Raising a lower bound with T1 and T2 operators, a few at a time: 4 electrons in 4 orbitals of the ethylenechloronium ion with its C2–H7 bond stretched to 2.50 Å, in a state of higher spin

The ethylenechloronium ion (C₂H₄Cl⁺, SMILES C1C[Cl+]1, with its heavy atoms numbered from the left), with its C2–H7 bond stretched from 1.09 to 2.50 Å. Bond lengths in Å: C2–Cl 1.80. We keep 4 electrons in 4 localized RHF/6-31G* orbitals, and freeze the other 28. Filled in the mean field: 1 = σ(C2–H7), 2 = p(Cl). Empty: 3 = σ*(C2–Cl), 4 = σ*(C2–H7).

Let a_p and b_p remove an up and a down electron from orbital p, and E_pq = a_p†a_q + b_p†b_q. Then H = Σ h_pq E_pq + ½ Σ (pq|rs) (E_pq E_rs − δ_qr E_ps) is defined by these rounded integrals, with h_pq = h_qp and (pq|rs) = (qp|rs) = (rs|pq). Any others are set to zero. That can drop small repulsion integrals, apart from their mean field, which we add to h. With that and the rounding, this H is only a model of the active space. Energies are in millihartree.
h11 = −1596, h22 = −1769, h33 = −1432, h44 = −1321, h12 = −86, h13 = −43, h14 = −192, h23 = −55, h24 = 6, h34 = −33
(11|11) = 466, (11|22) = 246, (11|33) = 374, (11|44) = 425, (22|22) = 492, (22|33) = 397, (22|44) = 214, (33|33) = 535, (33|44) = 305, (44|44) = 488
(12|12) = 7, (13|13) = 29, (14|14) = 165, (23|23) = 55, (24|24) = 7, (34|34) = 16
(11|12) = 6, (11|14) = 67, (11|23) = 53, (11|24) = 17, (11|34) = −3, (22|12) = 18, (22|13) = 24, (22|14) = 62, (22|23) = −40, (22|24) = −23, (22|34) = 19, (33|12) = 21, (33|13) = 15, (33|14) = 136, (33|23) = 46, (33|24) = −7, (33|34) = 5, (44|12) = −5, (44|13) = 2, (44|14) = −47, (44|23) = 37, (44|24) = 25, (44|34) = −7
(12|13) = 11, (12|14) = 17, (12|23) = 5, (12|34) = 8, (13|14) = 2, (13|24) = 5, (13|34) = 19, (14|23) = 29, (14|24) = −11, (14|34) = 4, (23|24) = 9, (23|34) = −5, (24|34) = 2

Here we take a higher spin than the mean field has, and keep the same orbitals and geometry.

E₀ is the lowest energy of this finite-basis H for 4 electrons with total spin 1. ⟨H⟩ is linear in the moments γ_pq = ⟨E_pq⟩ and Γ(pq|rs) = ⟨E_pq E_rs⟩ − δ_qr γ_ps, the spin-free one- and two-electron reduced density matrices (RDMs). As H is real, we can take the state to be real, with γ_pq = γ_qp and Γ(pq|rs) = Γ(rs|pq) = Γ(qp|sr). Minimizing ⟨H⟩ over all values of the moments that meet a chosen set of necessary conditions is a semidefinite program, and gives a lower bound (the variational 2-RDM method, or bootstrap).

Our operators are the excitations E_pq, the triplet excitations M_pq = √6 b_p†a_q, the singlet pairs S_pq = b_q a_p + b_p a_q, the triplet pairs T_pq = √6 a_q a_p, the hole pairs S† and T†, and c_p = √2 a_p and c†. The square roots only clear fractions. Averaging a state over all directions of its spin leaves γ and Γ unchanged, so we always do so, for trial states too. Then γ and Γ determine the averages of our operators' products, through ⟨a_p†a_q⟩ = γ_pq/2, ⟨a_p†b_r†b_s a_q⟩ = [2Γ(pq|rs) + Γ(ps|rq)]/6 and ⟨a_p†a_r†a_s a_q⟩ = [Γ(pq|rs) − Γ(ps|rq)]/6, and the same with a and b exchanged.

The N-representability conditions that we impose are:
- Sum rules, two for the number of electrons and one for the total spin: Σ γ_pp = 4, Σ_r Γ(pq|rr) = 3γ_pq and Σ Γ(pq|qp) = −4.
- The square O†O has ⟨O†O⟩ ≥ 0 for every real combination O of the operators in a chosen basis, so that their moment matrix ⟨A†B⟩ is positive semidefinite. It has a block for each type of operator, and the constant 1 counts as type E. Complete blocks give the P (S, T), Q (S†, T†) and G (E, M) conditions.

For a cubic operator O, the three-body terms cancel in the anticommutator {O†, O} = O†O + OO†, which we take as its square. So ⟨{O†, O}⟩ ≥ 0 is one more condition on the same moments (Erdahl). Cubic operators in the basis get blocks of their own, with entries ⟨{A†, B}⟩. The blocks Ec and Ma hold the products E_pq c_r (spin 1/2) and M_pq a_r (spin 3/2), and if complete they give the T2 condition. Sc and Ta hold S_pq c_r (spin 1/2) and T_pq a_r (spin 3/2), and give T1. Not all are independent, as S_pq c_r + S_qr c_p + S_rp c_q = 0.

This H is small enough to diagonalize, so we do that first. To make a trial state, we take the main kets of the exact lowest state, and optimize and round their amplitudes. This trial state, which we don't normalize, gives an upper bound. In its kets, pq creates the singlet pair a_p†b_q† + a_q†b_p†, pp creates a_p†b_p†, and a lone p creates a_p†.
ψ = 500|22 1 4⟩ − 90|11 2 4⟩ − 27|33 1 4⟩ + 22|23 1 4⟩ + 11|13 2 4⟩ + 9|22 1 3⟩ + 8|11 3 4⟩ + 7|44 1 3⟩ + 5|11 2 3⟩ − 5|44 2 3⟩ + 4|14 2 3⟩ + 4|44 1 2⟩ − 2|22 3 4⟩
Its energy is U ≈ −4813.711, and its correlation energy, counted from the determinant of its most occupied natural orbitals, is 4.1. The orbitals hold 1.03, 1.96, 0.01 and 1.00 electrons. By the gap we mean U minus the lower bound, and by a gain or loss a rise or fall of the lower bound. We also use E₀ to judge our progress and decide when to stop.

We start with every linear and quadratic operator in the basis. The bound is then −4814.586.

At each step we look for single operators or small groups that would rule out the current minimizer, and shortlist them, mainly by cheap estimates that use ψ. We try each candidate by solving again, and keep the one that raises the bound most per operator. Those that we show or work through are picked afterwards: the winner, and a sample that favours large gains and violations. Choices are made before rounding, and ties or very near ties are broken arbitrarily. Gains, losses and computed bounds follow from the rounded gaps, so a very small gain or loss shows as zero. Moments, matrix entries, weights and other diagnostics are each rounded from unrounded values, so they can disagree in the last digits, or show as zero when small. Numbers are computed in floating point unless they are called proved. Proved bounds are rounded outwards, and the windows between them come from the printed numbers, as do percentages. By the minimizer we mean the optimal moments, taken near their analytic centre if they aren't unique.

The dual solution is a certificate: it writes ⟨H⟩ as the bound plus nonnegative terms, such as weighted squares. A term's slack is its value in ψ, so the slacks add up to the gap and show where the bound, or ψ, falls short. In a tight certificate, an operator's square can therefore have a large weight only if the operator nearly annihilates ψ. A certificate's split into squares isn't unique, so squares that we quote in different places can come from different splits. If a square averages to −v at the minimizer, forcing it up to zero should raise the bound by about kv²/2, where k is its stiffness. A new operator often gains more than that, since it allows other squares too. One extra solve gives the stiffness of every square: 1/k = gᵀ(∇²Φ)⁻¹g, where g is the gradient of that average with respect to the independent moments, and Φ = −μ Σ log det is the interior-point solver's barrier, summed over the blocks and scalar inequalities, at the central path's point with μ = gap/200.

Step 1. The gap is 0.875. We try 22 candidates, and show 8.
Slack in each block or other part of the certificate, leaving out any that rounds to zero: E 0.34, M 0.15, S 0.16, S† 0.23.
Terms with most slack, taking at most one from each block: the square of E14 + 0.89 E21 + 0.73 E24 + 0.7 E23 + … with weight 26 has 0.19; the square of S24† − 0.75 S12† + 0.54 S22† + 0.28 S23† + … with weight 19 has 0.13.
(a) The minimizer has γ44 = 0.994 (1.000 in ψ) and Γ(33|44) = 0.013 (0.009 in ψ). For A = E42c3,
⟨{A†, A}⟩ = 2γ44 + Γ(22|33) + 2Γ(24|42) − Γ(33|44) = −0.0011
So O = A has ⟨{O†, O}⟩ = −0.0011, against 0.0068 in ψ.
Adding E42c3 would give the enlarged matrix the lowest eigenvalue −0.0011, whose eigenvector's square has stiffness 3500, which suggests a gain of 0.002. It gains 0.002.
(b) The minimizer has γ44 = 0.994 (1.000 in ψ) and Γ(34|43) = −0.011 (−0.006 in ψ; coefficient 16 in ⟨H⟩, counting every term with this moment). For A = E43c2 and B = E43c1,
⟨{A†, A}⟩ = 2γ44 + Γ(22|33) − Γ(22|44) + 2Γ(34|43) = 0.0247
⟨{A†, B}⟩ = Γ(12|33) − Γ(12|44) = −0.172, ⟨{B†, B}⟩ = 2γ44 + Γ(11|33) − Γ(11|44) + 2Γ(34|43) = 0.95
So O = A + 0.2B has ⟨{O†, O}⟩ = −0.0061, against 0.0022 in ψ.
Adding E43c1 and E43c2 would give eigenvalue −0.0062 and stiffness 8100, so we expect 0.16. They gain 0.088, though neither helps alone.
Gains from other candidates: S11c2, S12c3 and S13c2 → 0.134; S12c3 and S13c2 → 0.121; S13c2 → 0.080; S13c4, S24c3 and S34c2 → 0.152; S14c2 and S24c3 → 0.064; S34c1 and S34c2 → 0.096.
We keep S13c2, which takes three electrons from σ(C2–H7), p(Cl) and σ*(C2–Cl).

Step 2. The gap is 0.795. We try 29 candidates, and show 8.
The minimizer has Γ(12|21) = −0.999 (−0.993 in ψ; coefficient 7 in ⟨H⟩) and γ33 = 0.0121 (0.0091 in ψ). For A = S13c2 and B = S23c1,
⟨{A†, A}⟩ = 4 − 2γ11 − 2γ22 − 2γ33 + Γ(11|22) + 2Γ(11|33) + 2Γ(13|31) + Γ(22|33) = 0
⟨{A†, B}⟩ = −2 + γ11 + γ22 + γ33 − Γ(11|33) + Γ(12|21) − Γ(13|31) − Γ(22|33) − Γ(23|32) = −0.0045, ⟨{B†, B}⟩ = 4 − 2γ11 − 2γ22 − 2γ33 + Γ(11|22) + Γ(11|33) + 2Γ(22|33) + 2Γ(23|32) = 0.010
So O = A + 0.4B has ⟨{O†, O}⟩ = −0.0020, against 0.00095 in ψ.
Adding S23c1 would give eigenvalue −0.0018 and stiffness 25000, so we expect 0.041. It gains 0.041.
Other candidates:
add | lowest eigenvector of the enlarged matrix | eigenvalue −v | eigenvector's square in ψ | k | kv²/2 | gain
E42c3, E43c1, E43c2 | 0.8 E43c2 − 0.6 E42c3 + 0.1 E43c1 | −0.011 | 0.0029 | 3200 | 0.19 | 0.141
E43c1, E43c2 | E43c2 + 0.2 E43c1 | −0.0057 | 0.0018 | 11000 | 0.18 | 0.089
S12c3 | 0.7 S13c2 − 0.7 S12c3 | −0.0041 | 0.0028 | 3300 | 0.028 | 0.041
S13c4, S34c2 | S34c2 − 0.2 S13c4 + 0.2 S13c2 | −0.0064 | 0.00042 | 13000 | 0.27 | 0.143
S24c3, S34c1, S34c2 | 0.8 S34c2 − 0.6 S24c3 + 0.1 S34c1 + … | −0.012 | 0.0012 | 3300 | 0.24 | 0.197
S33c4 | S13c2 + 0.01 S33c4 | −0.00040 | 0.00037 | 81000 | 0.006 | 0.008
S34c1, S34c2 | S34c2 + 0.2 S34c1 + 0.2 S13c2 | −0.0066 | 0.00053 | 13000 | 0.28 | 0.141
We keep S13c4 and S34c2. The new certificate has S13c4 in the square of S34c2 + 0.33 S13c2 − 0.18 S13c4, with weight 25, and its cross terms with S13c4 supply 6.0 of the coefficient 12 of γ24 in ⟨H⟩.

Step 3. The gap is 0.652. We try 30 candidates, and show 10.
Slack by part: E 0.28, M 0.12, S 0.03, S† 0.20, Sc 0.02.
Terms with most slack: the square of E14 + 0.44 E21 + 0.38 E41 + 0.27 E33 + … with weight 91 has 0.19; the square of S24† − 0.52 S12† − 0.26 S11† + 0.25 S23† + … with weight 30 has 0.14.
The minimizer has γ33 = 0.0115 (0.0091 in ψ). For A = S13c2 and B = S22c4,
⟨{A†, A}⟩ = 4 − 2γ11 − 2γ22 − 2γ33 + Γ(11|22) + 2Γ(11|33) + 2Γ(13|31) + Γ(22|33) = 0.00004
⟨{A†, B}⟩ = −2Γ(12|34) − 2Γ(14|32) = 0.029, ⟨{B†, B}⟩ = 8 − 8γ22 − 4γ44 + 4Γ(22|22) + 4Γ(22|44) = 3.85
So O = A − 0.01B has ⟨{O†, O}⟩ = −0.00016, against 0.00036 in ψ.
Adding S22c4 would give eigenvalue −0.00040 and stiffness 64000, so we expect 0.005. It gains 0.007.
Other candidates:
add | eigenvector | −v | in ψ | k | kv²/2 | gain
E41c2, E42c3 | E42c3 − 0.3 E41c2 | −0.0031 | 0.0040 | 4200 | 0.020 | 0.013
E41c3 | E41c3 | −0.00030 | 0.0013 | 2500 | <0.001 | 0.000
S11c3, S14c3 | 0.8 S11c3 + 0.6 S14c3 + 0.1 S34c2 + 0.04 S13c2 + … | −0.0070 | 0.0015 | 1800 | 0.044 | 0.108
S11c3, S14c3, S22c1 | 0.8 S11c3 + 0.6 S14c3 + 0.2 S34c2 − 0.04 S13c4 + … | −0.0092 | 0.00055 | 1700 | 0.072 | 0.190
S14c2 | 0.8 S34c2 + 0.5 S13c2 − 0.2 S13c4 + 0.1 S14c2 | −0.00051 | 0.00081 | 40000 | 0.005 | 0.009
S14c2, S24c3 | 0.8 S24c3 − 0.6 S34c2 − 0.3 S14c2 + 0.1 S13c2 + … | −0.0078 | 0.0019 | 3000 | 0.091 | 0.079
S23c4 | 0.8 S34c2 + 0.4 S23c4 − 0.4 S13c2 − 0.08 S13c4 | −0.0020 | 0.00057 | 29000 | 0.058 | 0.048
S24c3 | 0.7 S24c3 − 0.7 S34c2 + 0.3 S13c2 + 0.1 S13c4 | −0.0046 | 0.0019 | 3700 | 0.039 | 0.048
S44c2 | 0.8 S44c2 + 0.6 S34c2 − 0.1 S13c2 − 0.1 S13c4 | −0.0082 | 0.00034 | 930 | 0.031 | 0.026
We keep S11c3, S14c3 and S22c1.

Step 4. The gap is 0.462. We try 23 candidates, and show 9.
(a) The minimizer has γ33 = 0.0108 (0.0091 in ψ). For A = S13c2, B = S14c3 and C = S14c2,
⟨{A†, A}⟩ = 4 − 2γ11 − 2γ22 − 2γ33 + Γ(11|22) + 2Γ(11|33) + 2Γ(13|31) + Γ(22|33) = 0.00013
⟨{A†, B}⟩ = γ24 − Γ(11|24) − Γ(12|41) + Γ(23|34) = −0.00031, ⟨{B†, B}⟩ = 4 − 2γ11 − 2γ33 − 2γ44 + Γ(11|33) + 2Γ(11|44) + 2Γ(14|41) + Γ(33|44) = 0.0010
⟨{A†, C}⟩ = −2γ34 + 2Γ(11|34) + 2Γ(13|41) + Γ(22|34) = −0.0021, ⟨{B†, C}⟩ = −2γ23 + Γ(11|23) + Γ(23|44) = −0.0033, ⟨{C†, C}⟩ = 4 − 2γ11 − 2γ22 − 2γ44 + Γ(11|22) + 2Γ(11|44) + 2Γ(14|41) + Γ(22|44) = 0.031
So O = A + 0.6B + 0.1C has ⟨{O†, O}⟩ = −0.00039, against 0.00059 in ψ.
Adding S14c2 would give eigenvalue −0.00053 and stiffness 70000, so we expect 0.010. It gains 0.016.
(b) The minimizer has γ33 = 0.0108 (0.0091 in ψ). For A = S34c2, B = S23c4 and C = S13c4,
⟨{A†, A}⟩ = 4 − 2γ22 − 2γ33 − 2γ44 + Γ(22|33) + Γ(22|44) + 2Γ(33|44) + 2Γ(34|43) = 0.0316
⟨{A†, B}⟩ = −2 + γ22 + γ33 + γ44 − Γ(22|33) − Γ(23|32) + Γ(24|42) − Γ(33|44) − Γ(34|43) = −0.0371, ⟨{B†, B}⟩ = 4 − 2γ22 − 2γ33 − 2γ44 + 2Γ(22|33) + Γ(22|44) + 2Γ(23|32) + Γ(33|44) = 0.040
⟨{A†, C}⟩ = γ12 − Γ(12|33) − Γ(13|32) + Γ(14|42) = 0.174, ⟨{B†, C}⟩ = −2γ12 + 2Γ(12|33) + Γ(12|44) + 2Γ(13|32) = −0.175, ⟨{C†, C}⟩ = 4 − 2γ11 − 2γ33 − 2γ44 + 2Γ(11|33) + Γ(11|44) + 2Γ(13|31) + Γ(33|44) = 0.96
So O = A + 0.5B − 0.1C has ⟨{O†, O}⟩ = −0.0032, against 0.0012 in ψ.
Adding S23c4 would give eigenvalue −0.0030 and stiffness 33000, so we expect 0.15. It gains 0.090.
Gains from other candidates: E42c2 and E42c3 → 0.051; E42c3, E43c1 and E43c2 → 0.055; S12c3 → 0.053; S22c3 → 0.019; S23c1 → 0.053; S24c3 → 0.090; S44c3 → 0.046.
We keep S23c4, which takes three electrons from p(Cl), σ*(C2–Cl) and σ*(C2–H7). Since S23c4 takes an electron from the nearly empty σ*(C2–Cl), and its adjoint puts an electron into the nearly full p(Cl), both nearly annihilate ψ, and its square averages to only 0.040 there. The new certificate has S23c4 in the square of S34c2 + 0.54 S23c4 − 0.36 S14c3 − 0.2 S13c2 + …, with weight 28, and its cross terms with S23c4 supply 6.2 of the coefficient 38 of Γ(13|34) in ⟨H⟩.

Step 5. The gap is 0.372. We try 23 candidates, and show 7.
Slack by part: E 0.072, M 0.096, S 0.063, S† 0.092, Sc 0.049.
The off-diagonal moments that lower the minimizer's energy most, relative to ψ, are Γ(14|33) = −0.0010 (0.0003 in ψ; coefficient 272 in ⟨H⟩), Γ(23|23) = −0.108 (−0.104 in ψ; coefficient 55 in ⟨H⟩) and γ34 = 0.0197 (0.0162 in ψ; coefficient −66 in ⟨H⟩).
The minimizer has γ33 = 0.0105 (0.0091 in ψ). For A = S12c3, B = S13c2 and C = S22c1,
⟨{A†, A}⟩ = 4 − 2γ11 − 2γ22 − 2γ33 + 2Γ(11|22) + Γ(11|33) + 2Γ(12|21) + Γ(22|33) = 0.0033
⟨{A†, B}⟩ = −2 + γ11 + γ22 + γ33 − Γ(11|22) − Γ(11|33) − Γ(12|21) − Γ(13|31) + Γ(23|32) = 0.0024, ⟨{B†, B}⟩ = 4 − 2γ11 − 2γ22 − 2γ33 + Γ(11|22) + 2Γ(11|33) + 2Γ(13|31) + Γ(22|33) = 0.0007
⟨{A†, C}⟩ = 2γ23 + 2Γ(12|31) − 2Γ(22|23) = −0.126, ⟨{B†, C}⟩ = 2γ23 − 2Γ(11|23) − 2Γ(12|31) − 2Γ(22|23) = −0.01, ⟨{C†, C}⟩ = 8 − 4γ11 − 8γ22 + 4Γ(11|22) + 4Γ(22|22) = 3.87
So O = A − 0.7B + 0.03C has ⟨{O†, O}⟩ = −0.0034, against 0.0035 in ψ.
Adding S12c3 would give eigenvalue −0.0038 and stiffness 7600, so we expect 0.055. It gains 0.060.
Other candidates:
add | eigenvector | −v | in ψ | k | kv²/2 | gain
E41c2, E42c3 | 0.9 E42c3 − 0.3 E41c2 | −0.00085 | 0.0040 | 4900 | 0.002 | 0.002
S12c3, S33c1, S33c2 | 0.7 S12c3 + 0.6 S33c2 − 0.3 S13c2 + 0.2 S23c4 + … | −0.0077 | 0.00044 | 4300 | 0.13 | 0.181
S12c3, S33c2 | 0.9 S12c3 − 0.4 S13c2 + 0.2 S23c4 + 0.2 S33c2 + … | −0.0064 | 0.00064 | 5600 | 0.11 | 0.100
S23c1 | 0.7 S13c2 + 0.5 S23c1 + 0.4 S14c3 − 0.3 S23c4 + … | −0.0019 | 0.00052 | 48000 | 0.087 | 0.060
S44c1 | 0.8 S44c1 + 0.5 S34c2 − 0.3 S14c3 + 0.2 S23c4 + … | −0.0031 | 0.00093 | 2700 | 0.013 | 0.015
S44c2 | 0.6 S34c2 + 0.6 S13c2 + 0.4 S44c2 − 0.2 S14c3 + … | −0.0012 | 0.00007 | 4200 | 0.003 | 0.014
We keep S12c3, which takes three electrons from σ(C2–H7), p(Cl) and σ*(C2–Cl). To see why S12c3 and S22c1 go together, note that S12c3|23 1 4⟩ = −0.5 S22c1|22 1 4⟩ and S12c3|13 2 4⟩ = −0.5 S22c1|22 1 4⟩. In ψ, |23 1 4⟩, |13 2 4⟩ and |22 1 4⟩ have amplitudes 22, 11 and 500, so they cancel in S12c3 + 0.033 S22c1. Its square averages to 0.0036 in ψ, against 0.0072 for S12c3 alone. The new certificate has S12c3 in the square of S14c3 − 0.71 S12c3 − 0.52 S23c4 + 0.38 S13c2 − 0.03 S22c1 + …, with weight 14, and its cross terms with S12c3 supply 7.6 of the coefficient 29 of Γ(13|31) in ⟨H⟩.

Step 6. The gap is 0.312. We try 22 candidates, and show 12.
(a) The minimizer has γ33 = 0.0103 (0.0091 in ψ) and Γ(12|31) = −0.059 (−0.053 in ψ; coefficient 22 in ⟨H⟩). For A = S12c3, B = S22c1 and C = S33c1,
⟨{A†, A}⟩ = 4 − 2γ11 − 2γ22 − 2γ33 + 2Γ(11|22) + Γ(11|33) + 2Γ(12|21) + Γ(22|33) = 0.0064
⟨{A†, B}⟩ = 2γ23 + 2Γ(12|31) − 2Γ(22|23) = −0.132, ⟨{B†, B}⟩ = 8 − 4γ11 − 8γ22 + 4Γ(11|22) + 4Γ(22|22) = 3.86
⟨{A†, C}⟩ = 2γ23 − 2Γ(11|23) − 2Γ(12|31) − 2Γ(23|33) = 0.132, ⟨{B†, C}⟩ = 4Γ(23|23) = −0.43, ⟨{C†, C}⟩ = 8 − 4γ11 − 8γ33 + 4Γ(11|33) + 4Γ(33|33) = 3.86
So O = A + 0.03B − 0.03C has ⟨{O†, O}⟩ = −0.0017, against 0.00073 in ψ.
Adding S33c1 would give eigenvalue −0.0025 and stiffness 12000, so we expect 0.038. It gains 0.030.
(b) The minimizer has Γ(14|43) = 0.0013 (0.0048 in ψ; coefficient 8 in ⟨H⟩) and γ33 = 0.0103 (0.0091 in ψ). For A = S23c4, B = S34c2 and C = S14c2,
⟨{A†, A}⟩ = 4 − 2γ22 − 2γ33 − 2γ44 + 2Γ(22|33) + Γ(22|44) + 2Γ(23|32) + Γ(33|44) = 0.0394
⟨{A†, B}⟩ = −2 + γ22 + γ33 + γ44 − Γ(22|33) − Γ(23|32) + Γ(24|42) − Γ(33|44) − Γ(34|43) = −0.0345, ⟨{B†, B}⟩ = 4 − 2γ22 − 2γ33 − 2γ44 + Γ(22|33) + Γ(22|44) + 2Γ(33|44) + 2Γ(34|43) = 0.0328
⟨{A†, C}⟩ = γ13 − Γ(12|23) − Γ(13|22) − Γ(13|44) − Γ(14|43) = −0.0107, ⟨{B†, C}⟩ = −2γ13 + Γ(13|22) + 2Γ(13|44) + 2Γ(14|43) = −0.0023, ⟨{C†, C}⟩ = 4 − 2γ11 − 2γ22 − 2γ44 + Γ(11|22) + 2Γ(11|44) + 2Γ(14|41) + Γ(22|44) = 0.032
So O = A + B + 0.4C has ⟨{O†, O}⟩ = −0.0021, against 0.0035 in ψ.
Adding S14c2 would give eigenvalue −0.0018 and stiffness 19000, so we expect 0.031. It gains 0.047.
Gains from other candidates: E22c2, E41c2 and E42c3 → 0.004; E31c3, E41c2 and E42c3 → 0.005; E33c3, E41c2 and E42c3 → 0.005; S12c4 → 0.003; S14c2 and S44c3 → 0.073; S22c3 → 0.026; S22c4 → 0.038; S33c2 → 0.040; S44c1 → 0.019; S44c3 → 0.021.
We keep S14c2, which takes three electrons from σ(C2–H7), p(Cl) and σ*(C2–H7). The new certificate has S14c2 in the square of S34c2 + 0.97 S14c3 + 0.4 S23c4 + 0.21 S14c2 − 0.11 S13c4 + …, with weight 27, and its cross terms with S14c2 supply −23 of the coefficient −110 of γ23 in ⟨H⟩.

Step 7. The gap is 0.265. We try 13 candidates, and show 6.
Slack by part: E 0.069, M 0.089, S 0.050, S† 0.022, Sc 0.035.
Terms with most slack: the square of M23 + 0.44 M22 + 0.27 M21 + 0.23 M13 + … with weight 78 has 0.09; the square of E33 + 0.87 E22 + 0.41 E23 − 1.79 + … with weight 155 has 0.05; the square of S44 + 0.31 S11 − 0.14 S23 − 0.11 S12 + … with weight 68 has 0.05.
add | eigenvector | −v | in ψ | k | kv²/2 | gain
S11c2 | 0.8 S11c2 + 0.4 S34c2 + 0.2 S13c2 + 0.2 S14c3 + … | −0.0046 | 0.0013 | 360 | 0.004 | 0.012
S22c4 | 0.7 S14c2 − 0.4 S14c3 − 0.4 S13c2 + 0.07 S22c4 + … | −0.00091 | 0.00018 | 13000 | 0.005 | 0.023
S33c1 | 0.9 S12c3 − 0.3 S13c2 − 0.3 S34c2 − 0.03 S33c1 + … | −0.0023 | 0.00054 | 13000 | 0.034 | 0.034
S33c2 | 0.9 S12c3 − 0.3 S13c2 − 0.2 S34c2 + 0.2 S33c2 + … | −0.0032 | 0.00076 | 9700 | 0.050 | 0.045
S33c4 | 0.6 S23c4 + 0.5 S34c2 + 0.5 S13c2 + 0.023 S33c4 + … | −0.00091 | 0.00048 | 29000 | 0.012 | 0.014
S44c3 | 0.7 S44c3 + 0.5 S14c3 + 0.3 S11c3 + 0.2 S14c2 + … | −0.0034 | 0.00036 | 1500 | 0.009 | 0.026
We keep S33c2, which takes three electrons from p(Cl) and σ*(C2–Cl). Since S33c2 takes an electron from the nearly empty σ*(C2–Cl), and its adjoint puts an electron into the nearly full p(Cl), both nearly annihilate ψ, and its square averages to only 0.12 there. The new certificate has S33c2 in the square of S34c2 − 0.94 S14c3 + 0.8 S13c2 − 0.18 S33c2 + …, with weight 14.

Step 8. The gap is 0.220. We try 18 candidates.
As a check, we then solve for each operator not yet in block Sc, with these gains: S11c2 → 0.018; S11c4 → 0.001; S12c4 → 0.003; S22c3 → 0.003; S22c4 → 0.013; S23c1 → 0.000; S24c1 → 0.003; S24c3 → 0.000; S33c1 → 0.092; S33c4 → 0.016; S34c1 → 0.000; S44c1 → 0.008; S44c2 → 0.011; S44c3 → 0.034.
The best of these is also the best of our candidates. We keep S33c1, which takes three electrons from σ(C2–H7) and σ*(C2–Cl).

Step 9. The gap is 0.128. We try 23 candidates, and show 8.
Slack by part: E 0.034, M 0.017, S 0.028, S† 0.009, Sc 0.040.
Terms with most slack: the square of E14 + 0.68 E33 + 0.57 E23 − 0.57 + … with weight 37 has 0.027; the square of S34c2 + 0.51 S23c4 − 0.27 S13c2 + 0.12 S14c2 + … with weight 52 has 0.026.
add | eigenvector | −v | in ψ | k | kv²/2 | gain
E23c4, E24c4 | E24c4 + 0.008 E23c4 | −0.00011 | 0.0011 | 20000 | <0.001 | 0.000
E24c4, E34c1 | E24c4 − 0.018 E34c1 | −0.00033 | 0.0011 | 18000 | 0.001 | 0.001
E24c4, E34c2 | E24c4 − 0.015 E34c2 | −0.00046 | 0.00095 | 18000 | 0.002 | 0.001
S11c2 | 0.9 S11c2 + 0.4 S33c2 + 0.2 S13c2 + 0.2 S22c1 + … | −0.0056 | 0.00070 | 1300 | 0.020 | 0.021
S22c3 | 0.7 S22c3 − 0.4 S12c3 + 0.4 S13c2 − 0.3 S33c2 + … | −0.0011 | 0.00009 | 10000 | 0.006 | 0.008
S24c1 | 0.9 S12c3 − 0.3 S34c2 − 0.2 S14c3 + 0.018 S24c1 + … | −0.00024 | 0.00017 | 250000 | 0.007 | 0.009
S44c2 | 0.7 S34c2 + 0.4 S44c2 − 0.3 S14c3 + 0.3 S13c2 + … | −0.00083 | 0.000043 | 11000 | 0.004 | 0.013
S44c3 | 0.8 S44c3 + 0.4 S14c3 + 0.2 S14c2 + 0.2 S23c4 + … | −0.0046 | 0.00069 | 2500 | 0.026 | 0.039
We keep S44c3, which takes three electrons from σ*(C2–Cl) and σ*(C2–H7).

Step 10. The gap is 0.089. We try 12 candidates, and show 9.
Terms with most slack: the square of M23 + 0.21 M13 + 0.08 M21 − 0.06 M32 + … with weight 85 has 0.019; the square of S34c2 + 0.55 S23c4 − 0.29 S14c3 − 0.26 S13c2 + … with weight 42 has 0.015.
add | eigenvector | −v | in ψ | k | kv²/2 | gain
S11c2 | 0.7 S11c2 + 0.6 S33c2 − 0.2 S34c2 + 0.1 S14c3 + … | −0.0027 | 0.00027 | 2400 | 0.009 | 0.014
S11c4 | 0.6 S44c3 − 0.6 S11c3 + 0.3 S12c3 − 0.09 S11c4 + … | −0.00088 | 0.00039 | 6400 | 0.002 | 0.007
S12c4 | 0.6 S44c3 − 0.6 S11c3 + 0.4 S12c3 − 0.04 S12c4 + … | −0.0012 | 0.00037 | 6100 | 0.004 | 0.014
S22c3 | 0.7 S22c3 − 0.5 S12c3 + 0.3 S13c2 − 0.2 S11c3 + … | −0.0017 | 0.00015 | 8700 | 0.013 | 0.015
S22c4 | 0.7 S14c2 + 0.6 S33c2 − 0.3 S11c3 + 0.06 S22c4 + … | −0.00085 | 0.00014 | 16000 | 0.006 | 0.009
S24c1 | 0.6 S44c3 − 0.6 S11c3 + 0.4 S12c3 + 0.04 S24c1 + … | −0.0012 | 0.00036 | 6400 | 0.005 | 0.014
S33c4 | 0.5 S23c4 + 0.5 S34c2 − 0.4 S12c3 + 0.024 S33c4 + … | −0.00083 | 0.000075 | 32000 | 0.011 | 0.013
S44c1 | 0.7 S44c1 + 0.6 S34c2 − 0.3 S44c3 + 0.3 S11c3 + … | −0.0016 | 0.00082 | 1000 | 0.001 | 0.005
S44c2 | 0.7 S44c2 + 0.6 S34c2 − 0.2 S14c3 − 0.1 S13c4 + … | −0.0013 | 0.00014 | 2200 | 0.002 | 0.007
We keep S22c3, which takes three electrons from p(Cl) and σ*(C2–Cl). The new certificate has S22c3 in the square of S22c3 − 0.8 S14c3 + 0.73 S34c2 + 0.43 S23c4 + …, with weight 7.0, and its cross terms with S22c3 supply −33 of the coefficient −46 of Γ(22|24) in ⟨H⟩.

Step 11. The gap is 0.074. We try 9 candidates, and show 6.
Slack by part: E 0.007, M 0.014, S 0.017, S† 0.014, Sc 0.022.
(a) The minimizer has Γ(13|22) = −0.0084 (−0.0062 in ψ; coefficient 48 in ⟨H⟩) and Γ(11|13) = 0.0014 (0.0022 in ψ; coefficient 0 in ⟨H⟩). For A = S13c2, B = S11c2 and C = S22c1,
⟨{A†, A}⟩ = 4 − 2γ11 − 2γ22 − 2γ33 + Γ(11|22) + 2Γ(11|33) + 2Γ(13|31) + Γ(22|33) = 0.0005
⟨{A†, B}⟩ = −4γ13 + 4Γ(11|13) + 2Γ(13|22) = 0.0005, ⟨{B†, B}⟩ = 8 − 8γ11 − 4γ22 + 4Γ(11|11) + 4Γ(11|22) = 0.1245
⟨{A†, C}⟩ = 2γ23 − 2Γ(11|23) − 2Γ(12|31) − 2Γ(22|23) = −0.0116, ⟨{B†, C}⟩ = 4γ12 − 4Γ(11|12) − 4Γ(12|22) = −0.6909, ⟨{C†, C}⟩ = 8 − 4γ11 − 8γ22 + 4Γ(11|22) + 4Γ(22|22) = 3.864
So O = A + 0.8B + 0.15C has ⟨{O†, O}⟩ = −0.0014, against 0.00073 in ψ.
Adding S11c2 would give eigenvalue −0.0023 and stiffness 1600, so we expect 0.004. It gains 0.008.
(b) The minimizer has Γ(44|44) = 0.00036 (0.00069 in ψ). For A = S44c3, B = S22c3, C = S33c2 and D = S12c4,
⟨{A†, A}⟩ = 8 − 4γ33 − 8γ44 + 4Γ(33|44) + 4Γ(44|44) = 0.00243
⟨{A†, B}⟩ = 4Γ(24|24) = 0.00193, ⟨{B†, B}⟩ = 8 − 8γ22 − 4γ33 + 4Γ(22|22) + 4Γ(22|33) = 0.00298
⟨{A†, C}⟩ = −4Γ(24|34) = 0.0005, ⟨{B†, C}⟩ = 4γ23 − 4Γ(22|23) − 4Γ(23|33) = −0.0111, ⟨{C†, C}⟩ = 8 − 4γ22 − 8γ33 + 4Γ(22|33) + 4Γ(33|33) = 0.124
⟨{A†, D}⟩ = −2Γ(13|24) − 2Γ(14|23) = 0.0348, ⟨{B†, D}⟩ = 2Γ(12|43) = 0.0030, ⟨{C†, D}⟩ = −2Γ(13|43) = 0.000, ⟨{D†, D}⟩ = 4 − 2γ11 − 2γ22 − 2γ44 + 2Γ(11|22) + Γ(11|44) + 2Γ(12|21) + Γ(22|44) = 1.00
So O = A − 0.8B − 0.1C − 0.03D has ⟨{O†, O}⟩ = −0.00043, against 0.00075 in ψ.
Adding S12c4 would give eigenvalue −0.0010 and stiffness 7800, so we expect 0.004. It gains 0.010.
Gains from other candidates: S24c1 → 0.010; S33c4 → 0.008; S44c1 → 0.005; S44c2 → 0.003.
We keep S12c4, which takes three electrons from σ(C2–H7), p(Cl) and σ*(C2–H7).

With 14 operators added, the bound is −4813.775 and the gap is 0.064. We stop here, because little is left to gain in this way.

To judge what completing one block would gain, we can add up kv²/2 over the negative eigenvectors that it would have at the last minimizer:
block | lowest eigenvalue | Σ kv²/2 | gain
Ec | −0.0046 | 0.069 | 0.048
Ma | −0.00066 | 0.010 | 0.012
Sc | −0.0038 | 0.020 | 0.030
Ta | 0.0001 | 0 | 0.000
Completing every cubic block would leave a gap of 0.016.

To see which of the first 10 choices still matter, we take each out of the final basis in turn:
operators | gain when added | loss if removed now
S13c2 | 0.080 | 0.129
S13c4, S34c2 | 0.143 | 0.301
S11c3, S14c3, S22c1 | 0.190 | 0.291
S23c4 | 0.090 | 0.166
S12c3 | 0.060 | 0.066
S14c2 | 0.047 | 0.058
S33c2 | 0.045 | 0.121
S33c1 | 0.092 | 0.112
S44c3 | 0.039 | 0.046
S22c3 | 0.015 | 0.011

The sum-of-squares certificate for the conditions that we chose, rounded to rational numbers and verified in exact arithmetic, proves E₀ ≥ −4813.775. These are some of its main squares:
weight | operator | slack
47 | S14 − 0.71 S44 + 0.39 S33 − 0.2 S13 + … | 0.004
66 | S14c3 + 0.37 S11c3 − 0.17 S13c2 − 0.17 S34c2 + … | 0.001
59 | S34c2 + 0.45 S23c4 + 0.18 S11c3 + 0.15 S14c2 + … | 0.012
55 | S33c2 − 0.19 S44c3 + 0.18 S33c1 − 0.1 S22c3 + … | 0.005
54 | S13c2 + 0.34 S12c3 + 0.21 S44c3 − 0.16 S11c3 + … | 0.002
39 | S12c3 − 0.21 S22c3 + 0.11 S23c4 − 0.1 S11c3 + … | 0.008

With the trial state, we have proved −4813.775 ≤ E₀ ≤ −4813.711, a window of 0.064, or 1.6% of ψ's correlation energy. Our earlier diagonalization gave E₀ ≈ −4813.725, so the lower bound is off by 0.050 and the upper by 0.014.